Ground-state energy in 4 dimensions of jellium with the Riesz repulsion 1/r^(3/2)

Identical classical particles lie in 4 dimensions at mean density 1, with the pair energy v(r) = 1/r^(3/2). A uniform neutralizing background removes the k = 0 Fourier component. Bound e₀, the infimum of the energy per particle e over all periodic configurations, with any cell and any number of particles in it.

Bounds are rounded outwards (lower ones down, upper ones up). Gaps come from the printed bounds.

The potential is a mixture of Gaussians, v = ∫ exp(−τr²) dμ with dμ = τ^(−1/4) dτ/Γ(3/4). Each is positive and has a positive transform, so it contributes at least the larger of 0 and [(π/τ)² − 1]/2, before the background is subtracted. So split v at τ = π into the narrow part s = Γ(3/4, πr²)/(Γ(3/4) r^(3/2)) and the wide part w, with ŵ(k) = ∫₀^π (π/τ)² exp(−π²k²/τ) dμ. Poisson summation gives
e = b + ½ Σ n s(r) + ½ Σ m ŵ(k),
where n is the mean number of partners at distance r, m ≥ 0 is the Bragg intensity at |k| > 0 (1 for each reciprocal vector of a lattice), and transforms use exp(−2πik·x). Both sums are nonnegative, as in Onsager's argument, so e₀ ≥ b = [−ŝ(0) − w(0)]/2 ≈ (−1.540524 − 2.567541)/2, which rounds down to −2.054033.

Crystals, with both sums taken over all shells and their tails bounded:
crystal | first two r (n) | ½ Σ n s | first two k (m) | ½ Σ m ŵ | e, at most
D₄ | 1.189 (24), 1.682 (24) | 0.058766 | 1.189 (24), 1.682 (24) | 0.064565 | −1.93070
A₄* | 1.094 (10), 1.34 (20) | 0.06855 | 1.156 (20), 1.636 (30) | 0.07295 | −1.91253
A₄ | 1.156 (20), 1.636 (30) | 0.06611 | 1.094 (10), 1.34 (20) | 0.07600 | −1.91192
ℤ⁴ | 1 (8), 1.414 (24) | 0.106509 | 1 (8), 1.414 (24) | 0.120404 | −1.82711

The sums can't both be small. For any radial Schwartz function g, Σ n g(r) − Σ m ĝ(k) = ĝ(0) − g(0), so g ≤ s and ĝ ≥ −ŵ give Cohn and Kumar's bound e₀ ≥ b + [ĝ(0) − g(0)]/2. One shell, the same in r and k, satisfies this identity for every cubic in x = πr² times e⁻ˣ if x² − 6x + 6 = 0 and n = m = eˣ/(x − 1). The larger root is x = 4.732, so r = 1.2273 and n = 30.42. A cubic can thus gain at most (30.42/2)(0.003430 + 0.003751), which rounds up to 0.110. With x = πr² and y = πk², the transform takes x, x², x³ times e⁻ˣ to 2 − y, 6 − 6y + y², 24 − 36y + 12y² − y³ times e⁻ʸ. So
g = (−0.1364 + 0.0288x + 0.07758x² − 0.01274x³) e⁻ˣ has
ĝ = (0.08092 − 0.03564y − 0.0753y² + 0.01274y³) e⁻ʸ.
Interval arithmetic proves both inequalities for this pair, which gains 0.10866: e₀ ≥ −1.946.

Optimized polynomials, verified in the same way. Gaps are relative to the correlation energy, 1.931, by which the upper bound undercuts the 0 of uncorrelated particles. The shells (uncertified) are the first with a weight over 0.001 in the relaxed optimum, the cheapest n, m ≥ 0 that obey Poisson's formula to that degree. No configuration need have them.
degree | r (n) | k (m) | lower bound | gap | seconds
3 | 1.227 (30.4) | 1.227 (30.4) | −1.9449 | 0.74% | 0.07
7 | 1.207 (26.9), 1.938 (101) | 1.206 (26.9), 1.938 (101) | −1.93682 | 0.32% | 0.09
11 | 1.204 (26.5), 1.904 (83.1) | 1.204 (26.5), 1.904 (83.1) | −1.93606 | 0.28% | 0.1
19 | 1.204 (26.4), 1.891 (76.1) | 1.204 (26.4), 1.891 (76.1) | −1.93583 | 0.27% | 0.2
31 | 1.204 (26.4), 1.89 (75.7) | 1.204 (26.4), 1.89 (75.7) | −1.93582 | 0.27% | 0.2
So −1.93582 ≤ e₀ ≤ −1.93070.

On the D₄ crystal, the slack n (s − g)/2 or m (ŵ + ĝ)/2 of the last g is shared as 4.5% at r = 1.189, 38.1% at r = 1.682, 6.6% at r = 2.06, 4.7% at k = 1.189, 38.6% at k = 1.682, 6.7% at k = 2.06 and 0.8% farther out.

With the g of degree 31, Σ n (s − g) is at most twice the gap of 0.00512 in any configuration at least as good as the best crystal here. For r ≤ 0.95, s − g ≥ 0.019, so a particle averages at most 0.54 partners there, where an ideal gas has 4.0.